Weighted clusters for the spin-1/2 Heisenberg model on a bond-depleted simple cubic lattice, J = (1, 1, 1)

Spins 1/2 sit on an infinite simple cubic lattice with 1/12 of its bonds removed. Its 3D cell has four sites (A1, A2, B1, B2), and B2(−1,0,0) is B2 shifted by (−1,0,0) cells. Each cell's eleven bonds form three symmetry classes:
class 1, J₁ = 1: A1–B2, A1–B2(−1,0,0), A1–B2(0,−1,0), A1–B2(−1,−1,0), A2–B1, A2–B1(1,0,0), A2–B1(0,1,0), A2–B1(1,1,0) (making sheets)
class 2, J₂ = 1: A1–A2(0,0,1) (making dimers)
class 3, J₃ = 1: A1–B1, A2–B2 (making dimers)
H = Σ J Sᵢ·Sⱼ counts each bond once, with ħ = 1. Bound the ground-state energy per site, e.

Bounds are rounded outwards (lower ones down, upper ones up). Unless stated otherwise, gaps and percentages come from the printed numbers.

Let c₁, c₂, c₃ be the means of ⟨S·S⟩ over each class. Then e = 2c₁ + 0.25 c₂ + 0.5 c₃. Adding angular momenta shows 4c₁ + c₃ ≥ −7/4 on a five-arm star (A1, B1, B2, B2(−1,0,0), B2(0,−1,0), B2(−1,−1,0)) and 4c₁ + c₂ + c₃ ≥ −2 on a six-arm star (A1, B1, B2, A2(0,0,1), B2(−1,0,0), B2(0,−1,0), B2(−1,−1,0)). Multiplying by 0.25 and 0.25 and summing gives e ≥ −0.9375.

Any state bounds e from above. These repeat a unit along the given cell vectors, perhaps with commuting or disjoint gates on top, so that interval arithmetic can evaluate them on the infinite lattice.
optimized unit | repeated by | e ≤
eight unentangled spins | (1,1,2) (1,0,0) (0,1,0) | −0.6875 + 10⁻⁶
eight spins with 22 commuting gates exp(−iθSᶻSᶻ), one a bond, in local axes | (1,1,2) (1,0,0) (0,1,0) | −0.8221
one 16-site cluster | (1,1,2) (1,1,0) (1,−1,0) | −0.7742
one 16-site cluster joined by four 4-site gates | (1,1,2) (1,1,0) (1,−1,0) | −0.8272

For Anderson's cluster bound, spread one cell's total couplings, 8 for c₁, 1 for c₂ and 2 for c₃, over the matching terms in a cluster, to make an operator W. Averaged over its symmetry copies, ⟨W⟩ = 4e in the ground state, so e ≥ λ/4 for its lowest eigenvalue λ. The weights can be tuned, and other terms added with weights that cancel over equivalent places, since neither changes that average. These are six of 49 clusters tried with tuned weights, each the best trade-off of bound and simplicity in its size range, except V, picked as a weaker contrast:
I, A1 with five of its six neighbours: A1, A2(0,0,1), B1, B2(−1,0,0), B2(0,−1,0), B2(−1,−1,0)
II, A1 with its six neighbours: A1, A2(0,0,1), B1, B2, B2(−1,0,0), B2(0,−1,0), B2(−1,−1,0)
III, A1 with its six neighbours and four further sites: A1, A2(0,0,1), B1, B2, B2(−1,0,0), B2(0,−1,0), B2(−1,−1,0), A2, A2(−1,0,0), A2(0,−1,0), A2(−1,−1,0)
IV, a class-3 bond with its nine neighbours and two further sites: A1, B1, A2(−1,−1,0), B2(−1,−1,0), A2, B2, A2(−1,0,0), A2(0,−1,0), B2(−1,0,0), B2(0,−1,0), A2(0,0,1), A1(−1,0,0), A1(0,−1,0)
V, A1 with four of its six neighbours and eight further sites: A1, B2, B2(−1,0,0), B2(0,−1,0), B2(−1,−1,0), A2, A2(−1,0,0), A2(0,−1,0), A2(−1,−1,0), A1(0,0,−1), A1(−1,0,−1), A1(0,−1,−1), A1(−1,−1,−1)
VI, A1 with its six neighbours and nine further sites: A1, A2(0,0,1), B1, B2(0,0,1), B2, B2(−1,0,0), B2(0,−1,0), B2(−1,−1,0), A1(1,0,0), A1(−1,0,0), A1(0,1,0), A1(0,−1,0), A2, A2(−1,0,0), A2(0,−1,0), A2(−1,−1,0)

The table has certified lower bounds on e, with the number of free weights in brackets. The gap is from a row's best bound to the best trial state's energy, relative to that energy's magnitude, 0.8272.
cluster | sites | bonds by class | equal weights | tuned weights | added pair terms | added four-site terms | gap | seconds
I | 6 | 3+1+1 | −0.9895 | −0.9895 (1) | −0.9895 (3) | −0.9895 (9) | 20% | <0.1
II | 7 | 4+1+1 | −0.9271 | none free | none free | none free | 12% | <0.1
III | 11 | 8+1+5 | −0.9908 | −0.9255 (2) | none free | none free | 12% | 0.3
IV | 13 | 12+1+5 | −1.0159 | −0.9214 (10) | −0.9139 (34) | not run | 10% | 5
V | 13 | 4+4+4 | −1.0519 | none free | −1.0495 (2) | −1.0494 (14) | 27% | 1
VI | 16 | 16+1+6 | −0.9859 | −0.9098 (4) | −0.8990 (9) | not run | 8.7% | 18
On VI, tuned weights close 48% of the gap from −0.9859 and added pair terms 6.8%. The 11 sites of III beat the 13 of V by 0.1239.

Number the sites of VI from 1 to 16. Each row's terms share its weight evenly.
for | terms | equal weight | mean in a ground state of that W | tuned weight
c₁ | 1–5, 1–6, 1–7, 1–8 | 2 | −0.250 | 5.8
c₁ | 3–13, 3–14, 3–15, 3–16 | 2 | −0.362 | 1.1
c₁ | 5–9, 5–11, 6–10, 6–11, 7–9, 7–12, 8–10, 8–12 | 4 | −0.403 | 1.1
c₂ | 1–2 | 1 | −0.493 | 1
c₃ | 1–3 | 1/3 | −0.192 | 1.5
c₃ | 2–4 | 1/3 | −0.398 | 0.1
c₃ | 5–13, 6–14, 7–15, 8–16 | 4/3 | −0.312 | 0.4
Equal weights let c₁ be −0.403 on 5–9 but −0.250 on the equivalent 1–5. Tuning gives these two terms the weights 0.14 and 1.5, and both means become −0.340 in a mixture of the tuned W's lowest states. For total Sᶻ = 0, 1, 2, 3, 4, W's lowest levels are −3.6394, −3.6394, −3.6394, −3.4832, −3.2691, and no other sector goes below the least of them. With these rounded weights, interval Cholesky factorization proves W ≥ −3.6395, so e ≥ −0.9099. The table's −0.9098 comes from a separate certificate, with the weights tuned to seven decimals.

That optimum still tells apart operators that the lattice makes equivalent. Added terms equalize the sets (a), (b) and (c) in turn, each the best of up to four tried, using three of the five further free weights.
set | added terms | mean just before its turn | weight
(a) | S·S on 1–4 | 0.171 | −0.44
(a) | S·S on 2–3 | 0.234 | 0.44
(b) | S·S on 1–13, 1–14, 1–15, 1–16 | 0.215 | −0.77
(b) | S·S on 9–13, 9–15, 10–14, 10–16, 11–13, 11–14, 12–15, 12–16 | 0.238 | 0.77
(c) | S·S on 3–9, 3–10, 3–11, 3–12 | −0.212 | 0.51
(c) | S·S on 5–14, 5–15, 6–13, 6–16, 7–13, 7–16, 8–14, 8–15 | −0.246 | −0.51
The seven earlier weights are now 5.49, 1.53, 0.98, 1, 1.55, −0.03, 0.48. With this rounding, W ≥ −3.6018, so e ≥ −0.9005, a gain of 0.0094. With unrounded weights, the three steps bring 40%, 38% and 22% of the gain. The table's −0.8990 comes from a separate certificate, with all nine free weights tuned to seven decimals.

The best lower bound is the table's entry for VI with added pair terms, whose certificate isn't printed. So −0.8990 ≤ e ≤ −0.8272, which is 0.1397 to 0.2115 below the unentangled state's −0.6875. Quantum Monte Carlo on 1024 sites at temperature 1/40 gives an uncertified −0.8401 ± 0.0001, 82% of the way from the lower bound to the upper.
uncertified mean | optimum of cluster VI | best trial state | difference × coefficient in e
c₁ | −0.3341 | −0.3086 | 0.0510
c₂ | −0.2984 | −0.2129 | 0.0214
c₃ | −0.3122 | −0.3138 | −0.0008
The last column adds up to 0.0716, which differs from cluster VI's gap of 0.0718 owing to rounding.

Retuning cluster IV, without added terms, at other values of J₂ gives these bounds, beside its uncertified means:
J₂ | e ≥ | c₁ | c₂ | c₃
0.25 | −0.8758 | −0.35 | −0.21 | −0.33
0.5 | −0.8897 | −0.35 | −0.23 | −0.33
0.75 | −0.9049 | −0.35 | −0.25 | −0.33
1.25 | −0.9391 | −0.34 | −0.29 | −0.33
1.5 | −0.9580 | −0.34 | −0.31 | −0.33
2 | −0.9990 | −0.33 | −0.34 | −0.33
Used as a trial state at another J₂, the original ground state has energy e + (0.25 c₂)(J₂ − 1), which can't be below that row's bound. Since e ≤ −0.8272, J₂ = 2 gives c₂ ≥ (−0.9990 + 0.8272)/0.25 ≥ −0.688.